A donor in a flat parabolic dot

The confinement has ω_x = 0.1 and ω_y = 0.5. In effective atomic units and without spin, H = ½p² + 0.005x² + 0.125y² − 1/r. Enclose E, the lowest level with odd parity under x → −x and even parity under y → −y, in the 2D continuum.

Bounds, including intermediate ones, are rounded outwards (lower ones down, upper ones up). Gaps and percentages come from the printed numbers.

Expanded, H = H₀ − 1/r with H₀ = ½p² + 0.005x² + 0.125y². Its normal modes have Ω = 0.1 along x, with one quantum of 0.1 for the odd parity; Ω = 0.5 along y. So its spectrum in the sector starts at E₀ = 0.4.

Dropping the harmonic terms leaves the Coulomb level n = 3/2, so E ≥ −2/9. Giving 0.37p² to the attraction puts its level n = 3/2 at −(2/9)/0.74. Then H₀ − 0.37p² starts at 0.4·√0.26 ≥ 0.2039. Together, E ≥ −0.0965. From above, the trial function r e^(−λr) with n, abs(m) = 3/2, 1 has ⟨H⟩ = 0.5λ² − (2/3)λ + 0.175/λ², and λ = 1 gives E ≤ 0.0084.

To prove E ≥ ε, show that H − ε has no negative eigenvalue. For a share t of the kinetic energy, write H − ε = [t(p² + λ²)/2 − 1/r] + W. The bracket is diagonal in the Sturmians, which are Coulomb functions with the common exponent λ and ⟨1/r⟩ = 1. Its entries are tλn − 1, with n = radial nodes + |m| + ½, so only the first few are negative. If W ≥ 0, then W ≥ WP(PWP)⁻¹PW for any projector P (Aronszajn), and with P on a few Sturmians that leaves a finite matrix. For one function φ, with w = ⟨s, Wφ⟩ on each Sturmian s, the determinant changes sign, so that one negative eigenvalue is lifted, if ⟨φ, Wφ⟩ + Σw²/(tλn − 1) < 0. Sturmians left out of a table have w = 0.

Take t = 0.48, λ = 1.2 and ε = −0.058. Then H₀ − 0.24p² starts at 0.4·√0.52 ≥ 0.28844. That is at least ε + tλ²/2 = 0.2876, so W ≥ 0. For the single Sturmian φ with n, abs(m) = 3/2, 1,
  Wφ = [0.936/r − 0.662 + 0.005x² + 0.125y²]φ.
The table has each operator's element between s and φ at λ = 1. By scaling, w is their sum with the weights −0.662/1.2 ≈ −0.55167, 0.005/1.2³ ≈ 0.0028935 and 0.125/1.2³ ≈ 0.072338, plus 0.936 for s = φ.
s (n, abs(m)) | overlap | x² | y² | w | tλn − 1 | w²/(tλn − 1)
3/2, 1 | 3/2 | 45/8 | 15/8 | 0.2604 | −0.136 | −0.4986
5/2, 1 | −√3/2 | −45√3/8 | −15√3/8 | 0.2146 | 0.44 | 0.1047
7/2, 1 | 0 | 45√6/16 | 15√6/16 | 0.1861 | 1.016 | 0.03409
7/2, 3 | 0 | 21√10/16 | −21√10/16 | −0.2882 | 1.016 | 0.08175
9/2, 1 | 0 | −9√10/16 | −3√10/16 | −0.04804 | 1.592 | 0.0014
9/2, 3 | 0 | −3√70/16 | 3√70/16 | 0.1089 | 1.592 | 0.007449
The last column and ⟨φ, Wφ⟩ = 0.2604 add up to −0.0088 < 0. That lifts the bracket's only negative entry, so E ≥ −0.058.

A mixture φ = Σ c·s does better, at t = 0.47, λ = 1.2 and ε = −0.048. Then H₀ − 0.235p² starts at 0.4·√0.53 ≥ 0.29120. That covers ε + tλ²/2 = 0.2904. With ⟨X⟩ for ⟨s, Xφ⟩ at λ = 1.2,
  w = ⟨s, Wφ⟩ = 0.636·n·c − 0.672⟨1⟩ + 0.005⟨x²⟩ + 0.125⟨y²⟩.
s (n, abs(m)) | c | ⟨1⟩ | ⟨x²⟩ | ⟨y²⟩ | w | tλn − 1 | w²/(tλn − 1)
3/2, 1 | 20 | 27.165 | 80.434 | 23.609 | 4.1784 | −0.154 | −113.37
5/2, 1 | −3 | −19.5052 | −147.810 | −40.0249 | 2.5953 | 0.41 | 16.428
7/2, 1 | −1 | 0.618867 | 106.117 | 22.2980 | 0.67596 | 0.974 | 0.469
7/2, 3 | 1 | 2.9167 | 77.263 | −40.804 | −4.4482 | 0.974 | 20.315
9/2, 1 | 0 | 1.61374 | −15.1957 | 5.06207 | −0.52765 | 1.538 | 0.181
9/2, 3 | 0 | −1.1024 | −40.737 | −0.60294 | 0.46176 | 1.538 | 0.139
11/2, 1 | 0 | 0 | −15.958 | −9.4538 | −1.2615 | 2.102 | 0.75708
11/2, 3 | 0 | 0 | 2.5410 | 18.129 | 2.2788 | 2.102 | 2.4705
11/2, 5 | 0 | 0 | 14.123 | −14.123 | −1.6948 | 2.102 | 1.3665
13/2, 1 | 0 | 0 | 5.5658 | 2.5541 | 0.34709 | 2.666 | 0.0452
13/2, 3 | 0 | 0 | 1.8626 | −5.8406 | −0.72076 | 2.666 | 0.195
13/2, 5 | 0 | 0 | −4.2581 | 4.2581 | 0.51097 | 2.666 | 0.0979
Here Σ cw = 70.66 and the last column sums to −70.91. Their total is negative, so E ≥ −0.048.

Now P takes all Sturmians with n ≤ N. The upper bound is Rayleigh–Ritz's in the same shells, with its own λ, and both are checked in interval arithmetic.
N | functions | λ | t | lower | upper | gap/binding | seconds, given λ
3/2 | 1 | 1.2 | 0.48 | −0.058 | 0.009 | 0.15 | 0.01
5/2 | 2 | 1.6 | 0.304 | −0.057 | −0.007 | 0.11 | 0.01
7/2 | 4 | 1.3 | 0.416 | −0.0466 | −0.0389 | 0.017 | 0.01
11/2 | 9 | 1.5 | 0.3307 | −0.04486 | −0.04387 | 0.0022 | 0.02
15/2 | 16 | 1.5 | 0.3305 | −0.044574 | −0.044458 | 2.6e-4 | 0.02
21/2 | 30 | 1.5 | 0.3305 | −0.0445239 | −0.0445171 | 1.5e-5 | 0.02
29/2 | 56 | 2 | 0.201 | −0.04452239 | −0.04452209 | 6.7e-7 | 0.04
The binding energy obeys 0.44452209 ≤ E₀ − E ≤ 0.44452239, and relative gaps use its lower end. The earlier lower bounds fall short of the best upper one by 40% (free atom), 12% (shared kinetic energy), 3.0% (one-function projection) and 0.78% (mixture). For a host like ZnO (mass 0.27, permittivity 8) the energy unit is 115 meV, so this level lies about 51.1 meV below E₀.

Perturbation theory from −2/9 adds 0.39375 at first order, and −1.108 (|m| = 1) and −1.032 (|m| = 3) at second order. Its total, −1.97, is below the best lower bound by 433% of the binding energy.

Keeping only the lowest angular momenta, at N = 21/2 and the same λ, with t searched afresh:
max abs(m) | its weight in ψ at N = 29/2 (uncertified) | lower | upper
1 | 0.9597 | −0.0509 | −0.010
3 | 0.0378 | −0.04489 | −0.0410
5 | 0.0023 | −0.044549 | −0.04414
7 | 1.8e-4 | −0.0445253 | −0.044480

The best Ritz function's moments (uncertified), with the first trial's in brackets, are ⟨1/r⟩ ≈ 0.589 (0.667), ⟨x²⟩ ≈ 4.93 (3.75) and ⟨y²⟩ ≈ 0.802 (1.25).

Other levels, bounded the same way:
sector | level | lower | upper | level − E ≥ | ≤
even in x, even in y | 1 | −1.97646 | −1.97645 | −1.93194 | −1.93192
even in x, odd in y | 1 | 0.19019 | 0.19020 | 0.23471 | 0.23473
odd in x, odd in y | 1 | 0.56592 | 0.56593 | 0.61044 | 0.61046

The sector's lowest level of H + gy² is concave in g, and its slope is the mean ⟨y²⟩. So the chords between lower bounds at ±g and E ≤ −0.04452209 enclose that mean.
g | lower at g | lower at −g | mean ≥ | ≤
0.002 | −0.04292391 | −0.04613089 | 0.7990 | 0.8044
0.0001 | −0.04444225 | −0.04460276 | 0.7984 | 0.8067
0.00002 | −0.04450636 | −0.04453862 | 0.786 | 0.827